Closed-form bounds for tetradecaheptaene in the Hubbard model

The molecule is C₁₄H₁₆, with the SMILES C=CC=CC=CC=CC=CC=CC=C. Its 14 carbons, numbered in that order, have one π orbital each, and the 13 bonds are 1–2–…–14. The Hamiltonian is H = −t Σ hᵢⱼ + U Σ nᵢ↑nᵢ↓, where hᵢⱼ = Σσ (c†ᵢσ cⱼσ + h.c.) hops along a bond. Here t = 1 and U = 8, so energies are in units of t.

We bracket E₀, the lowest energy of this finite lattice model with 14 π electrons, from the bond graph and its spectrum. Working figures are rounded, while bounds come from interval arithmetic.

Bounds are rounded outwards (lower ones down, upper ones up), and working figures to the nearest. Gaps and percentages come from the printed bounds, and a percentage after “at least” is rounded down.

The graph is bipartite, with the seven atoms 1, 3, 5, 7, 9, 11 and 13 on one sublattice and seven on the other, so by Lieb's theorem the ground state has spin 0. Its adjacency matrix A has no zero eigenvalues, and the eigenvalues are ±x, where y = x² solves y⁷ − 13y⁶ + 66y⁵ − 165y⁴ + 210y³ − 126y² + 28y − 1 = 0. So x = 1.9563, 1.8271, 1.6180, 1.3383, 1, 0.6180 and 0.2091. Dropping the repulsion gives E₀ ≥ −2Σx ≥ −17.134.

Langer and Mattis's bound splits H − 28 by spin, into two copies of Tσ + 2Σsᵢ(nᵢσ − ½), where Tσ is one spin's hopping and sᵢ = 2nᵢ,−σ − 1 = ±1 is conserved. With s the diagonal matrix of those signs, each is at least −½tr√(A² + 4 − 2(As + sA)). Changing sign on one sublattice reverses only the last term, so by concavity it can be dropped:
E₀ ≥ 28 − tr√(A² + 4) ≈ 28 − 2(2.7977 + 2.7089 + 2.5725 + 2.4065 + 2.2361 + 2.0933 + 2.0109) = −5.6518, and the certified bound is E₀ ≥ −5.652.

Counting closed walks avoids the eigenvalues. From tr A² = 26, Jensen's inequality gives E₀ ≥ 28 − 14√(13/7 + 4) ≥ −5.883. The graph has 13 bonds, 12 two-bond paths and 11 three-bond paths, so tr A⁴ = 2×13 + 4×12 = 74 and tr A⁶ = 2×13 + 12×12 + 6×11 = 236. The Gauss rule with these moments of y = x² has nodes at the roots of 6y² − 23y + 11, 0.560 and 3.273, with weights 7.307 and 6.693. It can only overestimate √(y + 4), whose fourth derivative is negative, so E₀ ≥ −5.654, which recovers 99% of the 0.231 that Jensen lost.

For upper bounds, let the two spins fill the negative levels of −A with opposite staggered potentials ±Δ. At Δ = 3.8, with ω = √(x² + Δ²), each eigenvalue ±x contributes −x²/ω to the hopping energy and Δ/ω to the total staggered moment.

x | eigenvalues | ω | x²/ω | Δ/ω
1.9563 | 2 | 4.2740 | 0.8954 | 0.8891
1.8271 | 2 | 4.2164 | 0.7917 | 0.9012
1.6180 | 2 | 4.1301 | 0.6339 | 0.9201
1.3383 | 2 | 4.0288 | 0.4446 | 0.9432
1.0000 | 2 | 3.9294 | 0.2545 | 0.9671
0.6180 | 2 | 3.8499 | 0.0992 | 0.9870
0.2091 | 2 | 3.8057 | 0.0115 | 0.9985

The hopping energy is −6.2616, and the moment per atom is m = 0.94374. Each atom's double occupancy is (1 − mᵢ²)/4, and uneven moments only lower the total, so this spin-density wave's repulsion is at most 28(1 − m²) ≈ 3.0619, and E₀ ≤ −3.199. A self-consistent unrestricted determinant reaches −3.203, with |n↑ − n↓| = 0.97 (1, 14) and 0.94 (2, 3, 4, 5, 6, 7, 8, 9, 10, 11, 12, 13) on the atoms in brackets.

A product of singlets puts the two-electron ground state on 1–2, 3–4, 5–6, 7–8, 9–10, 11–12 and 13–14 (4 − √20 = −0.4721 each). The other six bonds average to zero, so E₀ ≤ −3.304.

With the product of singlets, −5.652 ≤ E₀ ≤ −3.304, a gap of 71% of that state's binding energy from separate atoms. A matrix-product state of bond dimension 200 reaches −4.382, so at least 45% of that gap is on the upper side. Redoing the closed-form constructions at other U, with Δ retuned (to 0, the free determinant, for U ≤ 1), gives:

U | E₀ ≥ | ≤ spin-density wave | ≤ product of singlets | gap to the best of these
0.5 | −15.531 | −15.383 | −12.358 | 0.96%
1 | −14.177 | −13.633 | −10.930 | 4.0%
2 | −11.982 | −10.270 | −8.652 | 17%
4 | −8.929 | −6.107 | −5.798 | 46%
16 | −3.119 | −1.618 | −1.723 | 81%